Interstitial ordering on the ABC-stacked triangular lattice, with a hard core, V₂, V₃, V₄ and V₅

The infinite ABC-stacked triangular lattice consists of the integer points (x, y, z) with x − y ≡ z mod 3, with metric R² = x² + xy + y² + 4z². Each site has an occupation n = 0 or 1, and H = Σ V nᵢnⱼ, counting each pair once, with couplings labelled by symmetry class. No two particles may form a pair of class 1. The particles model guest atoms in the galleries of a layered oxide, ignoring any lower symmetry of the host.

class | R² | example | pairs per site
1 | 3 | (0,0,0) to (1,1,0) | 3
2 | 5 | (0,0,0) to (1,0,1) | 3
3 | 8 | (0,0,0) to (0,2,1) | 3
4 | 9 | (0,0,0) to (3,0,0) | 3
5 | 11 | (0,0,0) to (2,1,1) | 6

Bound the least energy per site E₀ at each filling θ from 0 to close packing, for (V₂, V₃, V₄, V₅) = (10, −3, −2, 3), (10, 7, 10, −1), (3, 1, 1, 1), (4, 3, 3, 1), (4, 2, 1, 1) and (6, 3, 2, 1).

With spatial averages θ = ⟨n⟩ and P = ⟨nᵢnⱼ⟩, the energy per site is E = 3V₂P₂ + 3V₃P₃ + 3V₄P₄ + 6V₅P₅. An inequality that holds in every state of a small cluster can be averaged over all the cluster's symmetry images. That makes it a linear constraint on these moments in any configuration, periodic or not. Below, a, b, c, … are the values on a cluster's sites, in order, and brackets give the classes of their pairs. Coexisting domains of two structures attain the chord between their points (θ, E). Kanamori's method proves a chord to be E₀ by writing E minus the chord as a sum of nonnegative terms.

For (10, −3, −2, 3), E = 30P₂ − 9P₃ − 6P₄ + 18P₅. A search of periodic cells suggests these structures, with moments (θ, P₂, P₃, P₄, P₅):
I: the empty lattice; (0, 0, 0, 0, 0); E = 0
II: particles only at (0,0,0), with periods (2,0,−1), (2,−2,1), (0,2,1) (4-site cell); (1/4, 0, 1/4, 0, 0); E = −9/4
III: particles only where y ≡ 0 mod 3 (3-site cell); (1/3, 1/9, 1/9, 1/3, 1/9); E = 7/3

On the triangle a (0,0,0), b (3,0,0), c (1,0,1) [ac in class 2; bc in 3; ab in 4], the integer N = a−b+c has ⟨N⟩ = θ and ⟨N²⟩ = 3θ + 2P₂ − 2P₃ − 2P₄, so N(N−1) ≥ 0 gives L₁ = θ + P₂ − P₃ − P₄ ≥ 0.
Chord I–II is exact, as E + 9θ = 9L₁ + 21P₂ + 3P₄ + 18P₅ ≥ 0.
On the tetrahedron a (0,0,0), b (1,0,1), c (2,1,1), d (0,2,1) [bc, bd, cd excluded; ab in 2; ad in 3; ac in 5], N = b+c+d−a has ⟨N⟩ = 2θ and ⟨N²⟩ = 4θ − 2P₂ − 2P₃ − 2P₅, so N(N−1) ≥ 0 gives L₂ = θ − P₂ − P₃ − P₅ ≥ 0.
On the tetrahedron a (0,0,0), b (1,1,0), c (−1,2,0), d (0,−1,1) [ab, ac, bc excluded; ad in 2; bd, cd in 5], N = a+b+c+d has ⟨N⟩ = 4θ and ⟨N²⟩ = 4θ + 2P₂ + 4P₅, so (N−1)(N−2) ≥ 0 gives L₃ = 1 − 4θ + P₂ + 2P₅ ≥ 0.
On the tetrahedron a (2,−1,0), b (0,0,0), c (1,1,0), d (1,0,1) [ab, ac, bc excluded; ad, bd, cd in 2], N = a+b+c+d has ⟨N⟩ = 4θ and ⟨N²⟩ = 4θ + 6P₂, so (N−1)(N−2) ≥ 0 gives L₄ = 1 − 4θ + 3P₂ ≥ 0.
Chord II–III is exact, as E − (55θ − 16) = 6L₁ + 3L₂ + (21/2)L₃ + (11/2)L₄ ≥ 0.
On (2,−1,0), (0,0,0), (1,1,0) [all pairs excluded], only one particle fits, so L₅ = 1 − 3θ ≥ 0.
Also 1/3 − θ = (1/3)L₅, so III is close-packed.

So at chemical potential μ the ground state has θ = 1/4 for −9 < μ < 55. A linear program at fixed θ also bounds E₀, starting from the range that the one-site moment leaves each term alone (Fréchet's inequalities). The table gives its bound at the θ of II and III as larger clusters are admitted, and the worst gap there, relative to |E| = 7/3 of III.

θ | 1/4 | 1/3 | gap
each term alone (Fréchet) | −15/4 | −5 | 314%
plus L on ≤ 3 sites | −9/4 | −3 | 229%
plus L on ≤ 4 sites | −9/4 | 7/3 | 0

For (10, 7, 10, −1), E = 30P₂ + 21P₃ + 30P₄ − 6P₅. The candidates are:
I: θ = 0, E = 0
IV: particles only where 7x + 2y − z ≡ 0 mod 18 (6-site cell); (1/6, 0, 0, 0, 1/12); E = −1/2
V: particles only at (0,0,0), with periods (1,0,1), (3,−2,−1), (1,2,−1) (4-site cell); (1/4, 1/12, 0, 0, 1/12); E = 2
III: θ = 1/3, E = 15

On the sites of L₃, N = a+b+c−d has ⟨N⟩ = 2θ and ⟨N²⟩ = 4θ − 2P₂ − 4P₅, so N(N−1) ≥ 0 gives L₆ = θ − P₂ − 2P₅ ≥ 0.
Chord I–IV is exact, as E + 3θ = 3L₆ + 33P₂ + 21P₃ + 30P₄ ≥ 0.
On the octahedron a (0,0,0), b (1,1,0), c (−1,2,0), d (1,0,1), e (−1,1,1), f (0,2,1) [ab, ac, bc, de, df, ef excluded; ad, ae, bd, bf, ce, cf in 2; af, be, cd in 3], N = a+b+c+d+e+f has ⟨N⟩ = 6θ and ⟨N²⟩ = 6θ + 12P₂ + 6P₃, so (N−1)(N−2) ≥ 0 gives L₇ = 1 − 6θ + 6P₂ + 3P₃ ≥ 0.
Chord IV–V is exact, as E − (30θ − 11/2) = 3L₆ + (11/2)L₇ + (9/2)P₃ + 30P₄ ≥ 0.
On the sites of L₄, N = a+b+c−d has ⟨N⟩ = 2θ and ⟨N²⟩ = 4θ − 6P₂, so N(N−1) ≥ 0 gives L₈ = θ − 3P₂ ≥ 0.
On the rhombus a (2,−1,0), b (0,0,0), c (3,0,0), d (1,1,0) [ab, ac, ad, bd, cd excluded; bc in 4], N = a+b+c+d has ⟨N⟩ = 4θ and ⟨N²⟩ = 4θ + 2P₄, so (N−1)(N−2) ≥ 0 gives L₉ = 1 − 4θ + P₄ ≥ 0.
Chord V–III is exact, as E − (156θ − 37) = 3L₆ + 7L₇ + 3L₈ + 30L₉ ≥ 0.
So θ = 1/6 for −3 < μ < 30 and θ = 1/4 for 30 < μ < 156. At θ = 1/3 the linear program's bound, with Fréchet's inequalities always kept, drops from 15 to 38/3 without L₇, 29/2 without L₈ and 5 without L₉. No other single L matters there.

For (3, 1, 1, 1), E = 9P₂ + 3P₃ + 3P₄ + 6P₅. The candidates are:
I: θ = 0, E = 0
VI: particles only at (0,0,0), with periods (4,−2,0), (2,2,0), (2,0,2) (8-site cell); (1/8, 0, 0, 0, 0); E = 0
II: θ = 1/4, E = 3/4
III: θ = 1/3, E = 3

Chord I–VI is exact, as E = 9P₂ + 3P₃ + 3P₄ + 6P₅ ≥ 0.
On a (0,0,0), b (1,1,0), c (−1,2,0), d (0,3,0), e (1,0,1), f (−1,1,1), g (2,1,1), k (0,2,1) [ab, ac, bc, bd, cd, ef, eg, ek, fk, gk excluded; ae, af, be, bg, bk, cf, ck, dk in 2; ak, bf, ce, dg in 3; ad, fg in 4; ag, cg, de, df in 5], N = a+b+c+d+e+f+g+k has ⟨N⟩ = 8θ and ⟨N²⟩ = 8θ + 16P₂ + 8P₃ + 4P₄ + 8P₅, so (N−1)(N−2) ≥ 0 gives L₁₀ = 1 − 8θ + 8P₂ + 4P₃ + 2P₄ + 4P₅ ≥ 0.
Chord VI–II is exact, as E − (6θ − 3/4) = (3/4)L₁₀ + 3P₂ + (3/2)P₄ + 3P₅ ≥ 0.
On a (0,0,0), b (1,1,0), c (−1,2,0), d (0,−1,1), e (1,0,1) [ab, ac, bc, de excluded; ad, ae, be in 2; ce in 3; bd, cd in 5], N = a+b+c+d+e has ⟨N⟩ = 5θ and ⟨N²⟩ = 5θ + 6P₂ + 2P₃ + 4P₅, so (N−1)(N−2) ≥ 0 gives L₁₁ = 1 − 5θ + 3P₂ + P₃ + 2P₅ ≥ 0.
Chord II–III is exact, as E − (27θ − 6) = 3L₉ + 3L₁₁ ≥ 0.
So θ = 1/8 for 0 < μ < 6 and θ = 1/4 for 6 < μ < 27. At θ = 1/3 the linear program's bound drops from 3 to 2 without L₉. No other single L matters there.

For (4, 3, 3, 1), E = 12P₂ + 9P₃ + 9P₄ + 6P₅. The candidates are:
I: θ = 0, E = 0
VI: θ = 1/8, E = 0
V: θ = 1/4, E = 3/2
III: θ = 1/3, E = 6

Chord I–VI is exact, as E = 12P₂ + 9P₃ + 9P₄ + 6P₅ ≥ 0.
Chord VI–V is exact, as E − (12θ − 3/2) = (3/2)L₁₀ + 3P₃ + 6P₄ ≥ 0.
On a (2,−1,0), b (0,0,0), c (3,0,0), d (1,1,0), e (2,2,0), f (0,3,0), g (1,0,1), add these lines, whose means follow the arrows:
  −(a + f) − 2(c + d + e) → −8θ
  −(ag + bg) → −2P₂
  ae + bc + cf − bf → 2P₄
  eg + fg → 2P₅
Over 28 allowed states the least sum is −2, so L₁₂ = 1 − 4θ − P₂ + P₄ + P₅ ≥ 0.
Chord V–III is exact, as E − (54θ − 12) = 3L₇ + 3L₉ + 6L₁₂ ≥ 0.
So θ = 1/8 for 0 < μ < 12 and θ = 1/4 for 12 < μ < 54.

For (4, 2, 1, 1), E = 12P₂ + 6P₃ + 3P₄ + 6P₅. The candidates are:
I: θ = 0, E = 0
VI: θ = 1/8, E = 0
II: θ = 1/4, E = 3/2
VII: particles only at (0,1,−1), (0,4,−1), (0,0,0), (2,2,0), (4,4,0), (2,1,1), (2,4,1), with periods (−1,0,2), (6,0,0), (0,6,0) (24-site cell); (7/24, 1/12, 1/12, 1/6, 1/12); E = 5/2
III: θ = 1/3, E = 11/3

Chord I–VI is exact, as E = 12P₂ + 6P₃ + 3P₄ + 6P₅ ≥ 0.
Chord VI–II is exact, as E − (12θ − 3/2) = (3/2)L₁₀ ≥ 0.
On the sites of L₁₀, N = a+b+c+d+e+f+g+k has ⟨N⟩ = 8θ and ⟨N²⟩ = 8θ + 16P₂ + 8P₃ + 4P₄ + 8P₅, so (N−2)(N−3) ≥ 0 gives L₁₃ = 3 − 16θ + 8P₂ + 4P₃ + 2P₄ + 4P₅ ≥ 0.
Chord II–VII is exact, as E − (24θ − 9/2) = (3/2)L₁₃ ≥ 0.
On a (0,0,0), b (1,1,0), c (−1,2,0), d (1,0,1), e (2,1,1), f (0,2,1) [ab, ac, bc, de, df, ef excluded; ad, bd, be, bf, cf in 2; af, cd in 3; ae, ce in 5], N = a+b+c+d+e+f has ⟨N⟩ = 6θ and ⟨N²⟩ = 6θ + 10P₂ + 4P₃ + 4P₅, so (N−1)(N−2) ≥ 0 gives L₁₄ = 1 − 6θ + 5P₂ + 2P₃ + 2P₅ ≥ 0.
Chord VII–III is exact, as E − (28θ − 17/3) = (2/3)L₇ + L₉ + 2L₁₂ + 2L₁₄ ≥ 0.
So θ = 1/8 for 0 < μ < 12, θ = 1/4 for 12 < μ < 24 and θ = 7/24 for 24 < μ < 28.

For (6, 3, 2, 1), E = 18P₂ + 9P₃ + 6P₄ + 6P₅. The candidates are:
I: θ = 0, E = 0
VI: θ = 1/8, E = 0
IV: θ = 1/6, E = 1/2
V: θ = 1/4, E = 2
VII: θ = 7/24, E = 15/4
III: θ = 1/3, E = 17/3

Chord I–VI is exact, as E = 18P₂ + 9P₃ + 6P₄ + 6P₅ ≥ 0.
Chord VI–IV is exact, as E − (12θ − 3/2) = (3/2)L₁₀ + 6P₂ + 3P₃ + 3P₄ ≥ 0.
Chord IV–V is exact, as E − (18θ − 5/2) = L₇ + (3/2)L₁₀ + 3P₄ ≥ 0.
Chord V–VII is exact, as E − (42θ − 17/2) = L₇ + 3L₉ + (3/2)L₁₃ ≥ 0.
Chord VII–III is exact, as E − (46θ − 29/3) = (5/3)L₇ + 4L₉ + 2L₁₂ + 2L₁₄ ≥ 0.
So θ = 1/8 for 0 < μ < 12, θ = 1/6 for 12 < μ < 18, θ = 1/4 for 18 < μ < 42 and θ = 7/24 for 42 < μ < 46.

The searches whose results were kept took 0.6 s, with candidate clusters and inequalities already listed.